The Hartree–Fock weight in 2-borylaniline, from energy moments

2-Borylaniline, C₆H₈BN, is the planar ring C(NH₂)–C(BH₂)–CH–CH–CH–CH, numbered 1 to 6 in that order, with N7 on C1 and B8 on C2. The ring atoms lie on a circle in the yz plane, with z pointing from its centre to C1 and numbers increasing from +z towards +y, and outside bonds are radial (120° angles within substituents). It has C1–C2 = 1.45, C2–C3 = 1.42, C3–C4 = 1.39, C4–C5 = 1.40, C5–C6 = 1.39, C6–C1 = 1.41, C1–N7 = 1.36, C2–B8 = 1.53, N–H = 1.01, B–H = 1.19 and C–H = 1.09 Å. Ĥ is the Coulomb Hamiltonian of 8 π electrons (48 more are frozen) in 8 orbitals: π₁² π₂² π₃² π₄² of Hartree–Fock (RHF) in cc-pVDZ, and the 4 virtual π combinations closest to the STO-3G space. Its rounded integrals define a finite-basis problem, not the continuum one. Energies are in mEh, with totals counted from E(RHF) = −311.014 Eh. The Fock levels are π₁ −534 (34% on N7), π₂ −445 (36% on N7), π₃ −342 (28% on C2), π₄ −284 (29% on C4), π₅ 162 (44% on B8), π₆ 262 (31% on C1), π₇ 319 (39% on B8) and π₈ 485 (21% on C2). Percentages are uncertified weights of orbitals on atoms and, below, of vectors in excitations i → a of the RHF determinant (only the largest are listed).

ψ is the lowest of 1764 ¹A′ states (in Cs), with energy E₀. Bound w = |⟨Φ|ψ⟩|², for the RHF determinant Φ, from its Lanczos coefficients a_k (diagonal) and b_k, which encode its energy moments, and a sharp floor under the second level. Bounds are rounded outwards. Widths are taken from the printed bounds; other table entries, intermediate steps and diagnostics use unrounded values.

As exceptions, (V/D)², the share of the variance and the share of the slack come from the printed numbers.

The second ¹A′ level (68% π₄ → π₅), rounded down, is β = 147. A verified Cholesky factorization of Ĥ − β plus a rank-one term proves that only ψ lies below it (this step needs the whole matrix, and is not timed below). So w is Φ's whole weight below 147. These are the heaviest excitations in ψ, each with the norm V and mean energy D of its part of ĤΦ, and the first-order weight (V/D)² (all uncertified):
excitation | coupling V | energy D | (V/D)² | weight in ψ
π₃ π₄ → π₅ π₆ | 60 | 679 | 0.0078 | 0.0096
π₄² → π₆² | 58 | 675 | 0.0074 | 0.0073
π₃² → π₅² | 46 | 675 | 0.0046 | 0.0056
π₃ π₄ → π₆ π₇ | 50 | 822 | 0.0037 | 0.0039
π₃² → π₅ π₇ | 33 | 913 | 0.0013 | 0.0031

Their V² make up 26% of the variance, b₁² = 222.66². With a₁ = 0, Cantelli's inequality gives w ≥ 147²/(147² + 222.66²) ≈ 0.303. Next, a₂ = 905.73, so the Ritz values are 452.865 ∓ √(452.865² + 222.66²) = −51.78 and 957.51. As E₀ is below the first, averaging (Ĥ − 957.51)² in Φ gives w ≤ (222.66² + 957.51²)/1009.29² ≈ 0.949 (Gauss). For the other side, the pivots of the Lanczos matrix minus β start from d₁ = −147, with d₂ = 905.73 − 147 + 222.66²/147 = 1096.0. Closing the chain with a* = β + b₂²/d₂ = 147 + 396.72²/1096.0 = 290.6 makes β an eigenvalue, with the levels −86.3, 147 and 1135.6 (Gauss–Radau) and the lowest eigenvector (1, −0.3876, 0.4080). No spectrum with these moments has less weight below β (Chebyshev–Markov–Stieltjes), so w ≥ 1/(1 + 0.3876² + 0.4080²) ≈ 0.759.

Repeating this for 10 steps (34 ms to find a_k and b_k), the lowest levels also enclose E₀ (Lehmann, Ritz). The last column uses the uncertified w = 0.91794:
k | a_k | b_k | d_k | a* | E₀ ≥ | E₀ ≤ | w ≥ | w ≤ | width/(1 − w)
1 | 0 | 223 | −147 | −190 | −337.3 | 0 | 0.303 | 1 | 8.5
2 | 906 | 397 | 1096 | 291 | −86.4 | −51.7 | 0.759 | 0.949 | 2.3
3 | 1280 | 658 | 989 | 585 | −66.9 | −58.5 | 0.868 | 0.931 | 0.77
4 | 1719 | 726 | 1134 | 611 | −62.4 | −60.2 | 0.903 | 0.923 | 0.24
5 | 1801 | 831 | 1189 | 728 | −61.31 | −60.70 | 0.9131 | 0.9198 | 0.082
6 | 2072 | 1018 | 1344 | 918 | −61.03 | −60.82 | 0.9162 | 0.9189 | 0.033
7 | 2038 | 1021 | 1121 | 1078 | −60.952 | −60.871 | 0.9172 | 0.9184 | 0.015
8 | 2334 | 1032 | 1257 | 995 | −60.923 | −60.891 | 0.91763 | 0.91812 | 0.0060
9 | 2416 | 1166 | 1421 | 1104 | −60.911 | −60.898 | 0.91781 | 0.91803 | 0.0027
10 | 2372 | 1171 | 1268 | 1229 | −60.9071 | −60.9018 | 0.917881 | 0.917981 | 0.0012

At k = 3, 79% of the slack is in the lower bound, whose spectrum puts 0.081 at 147. The true second level has 2.7×10⁻⁵, and the heaviest excited levels have 0.0077 at 411 (16% π₄² → π₅²), 0.0056 at 477 (13% π₁ → π₇) and 0.0096 at 562 (9.8% π₃ π₄ → π₆²), uncertified. Lowering β to 43 or −19 would leave w ≥ 0.745 or 0.364. Knowing E₀ = −60.90 would give Eckart's w ≥ 147/207.90 ≈ 0.707, and Gordon's w ≤ 1/(1 + (60.90/222.66)²) ≈ 0.931, and then [0.891, 0.921] at k = 2, [0.9113, 0.9189] at k = 3 and [0.9163, 0.9183] at k = 4.